Cutting a C₁₀H₁₀ hydrocarbon with one triangle into fragments: lower bounds in the Hubbard model

The molecule is C₁₀H₁₀, with the SMILES C=CC(C=C)=C1C(=C)C1=C. Its 10 carbons, numbered in that order, have one π orbital each, and the 10 bonds are 1–2–3–4–5, 6–7–8, 9–10, 3–6, 6–9 and 7–9. The Hamiltonian is H = −t Σ hᵢⱼ + U Σ nᵢ↑nᵢ↓, where hᵢⱼ = Σσ (c†ᵢσ cⱼσ + h.c.) hops along a bond. Here t = 1 and U = 4, so energies are in units of t.

We bound E₀, the lowest energy of this finite lattice model with 10 π electrons, using interacting pieces of at most six atoms.

Bounds are rounded outwards (lower ones down, upper ones up), unless marked “about”. Gaps and percentages come from the printed numbers.

From above, the best determinant found, which breaks spin symmetry with |n↑ − n↓| up to 0.87, gives −4.293 and a Lanczos vector of spin 0 over 63,504 determinants gives E₀ ≤ −5.600, with a hopping energy of −9.48. For a lower bound, put xᵢ = nᵢ − 1 and qᵢ = xᵢ²/2. Since Σxᵢ = 0, the on-site terms equal 4Σqᵢ, and any multiple μΣxᵢ can be subtracted. If H is cut into pieces, E₀ is at least the sum of their lowest eigenvalues, each taken over all electron numbers N and spins S (Anderson's bound).

Start with the stars (an atom and its neighbours). A piece that lies inside a larger one is dropped. Each term is shared equally among those of the six pieces that contain it. Here μ = 0. Like pieces share a row.

piece | how many | N, S | energy ≥
−h₁₂ − (1/2)h₂₃ + 4q₁ + 2q₂ + q₃ | 2 | 3, 1/2 | −1.162
−(1/2)(h₂₃ + h₃₄ + h₃₆) + 2(q₂ + q₄) + q₃ + q₆ | 1 | 4, 1 | −1.027
−(1/2)h₃₆ − (1/3)(h₆₇ + h₆₉ + h₇₉) + q₃ + q₆ + (4/3)(q₇ + q₉) | 1 | 4, 0 | −1.054
−(1/3)(h₆₇ + h₆₉ + h₇₉) − h₇₈ + q₆ + (4/3)(q₇ + q₉) + 4q₈ | 2 | 4, 0 | −1.490

So E₀ ≥ −2×1.162 − 1.027 − 1.054 − 2×1.490 = −7.385. The pieces' ground states disagree: ⟨h₆₇⟩ is 0.35 in {6, 7, 8, 9} but 1.48 in {6, 7, 9, 10} (the symmetry-averaged trial state has 0.63), and ⟨q₃⟩ is 0.045 in {1, 2, 3} but 0.166 in {2, 3, 4, 6} (the trial state has 0.121). Moving a little of a term to the piece where it contributes the higher energy raises the sum.

The next table tunes the shares, then adds a free-electron piece that spans the whole graph (its minimum is −Σ|one-electron levels|), and then lets overlapping pieces trade terms Sᵢ·Sⱼ, xᵢxⱼ and longer hops that cancel in the sum. Each entry has its own tuned μ.

pieces | how many | atoms in each | equal | tuned | free piece | trades | gap/hopping energy | seconds
bonds | 10 | 2 | −12.574 | −12.361 | −9.249 | −9.249 | 38% | 1.1
stars | 6 | 3–4 | −7.383 | −6.098 | −6.098 | −6.047 | 4.7% | 2.5
connected triples | 12 | 3 | −8.184 | −7.023 | −7.019 | −6.939 | 14% | 2.5
connected sets of four | 15 | 4 | −8.050 | −6.098 | −6.098 | −6.017 | 4.4% | 6.1
bonds with all their neighbours | 6 | 5–6 | −6.937 | −5.924 | −5.924 | −5.838 | 2.5% | 14

For the bonds with all their neighbours, the three steps remove 76%, 0% and 6% of the equal shares' gap. Without the free piece, the tuned bonds do worse than simply dropping U, which gives about −12.32.

Here is a whole certificate on the bonds with all their neighbours, with the shares from the column “tuned” rounded. Here μ = −0.07. Copies are images under the symmetries of H. A piece's slack is its mean in the symmetry-averaged trial state less its bound.

piece | copies | N, S | energy ≥ | slack
−h₁₂ − 0.74h₂₃ − 0.14h₃₄ − 0.21h₃₆ + 4q₁ + 3.93q₂ + 1.37q₃ − 0.02q₄ + 0.16q₆ + 0.07x₁ + 0.08x₂ − 0.01x₃ + 0.01x₆ | 2 | 4, 0 | −1.347 | 0.065
−0.12(h₂₃ + h₃₄ + h₆₇ + h₆₉) − 0.3h₃₆ − 0.05h₇₉ + 0.09(q₂ + q₄) + 1.04q₃ + 1.21q₆ + 0.11(q₇ + q₉) − 0.01(x₂ + x₃ + x₄) + 0.01x₆ − 0.02(x₇ + x₉) | 1 | 6, 0 | −0.441 | 0.075
−0.14h₃₆ − 0.42h₆₇ − 0.15h₆₉ − 0.5h₇₈ − 0.24h₇₉ + 0.11q₃ + 1.28q₆ + 1.85q₇ + 2.01q₈ + 0.04q₉ + 0.05x₃ + 0.04(x₆ + x₈) + 0.07x₇ − 0.03x₉ | 2 | 5, 1/2 | −0.804 | 0.054
−0.31(h₆₇ + h₆₉) − 0.5(h₇₈ + h₉,₁₀) − 0.47h₇₉ − 0.09q₆ + 2(q₇ + q₉) + 1.99(q₈ + q₁₀) − 0.04x₆ + 0.05(x₇ + x₉) + 0.03(x₈ + x₁₀) | 1 | 4, 0 | −1.193 | 0.022

So E₀ ≥ −2×1.347 − 0.441 − 2×0.804 − 1.193 = −5.936. The slacks of all copies add up to 0.335, which is this certificate's gap up to rounding, and 39% of that lies in the piece on {1, 2, 3, 4, 6} and its image. The best entry in the table of all the cuts gives −5.838 ≤ E₀ ≤ −5.600.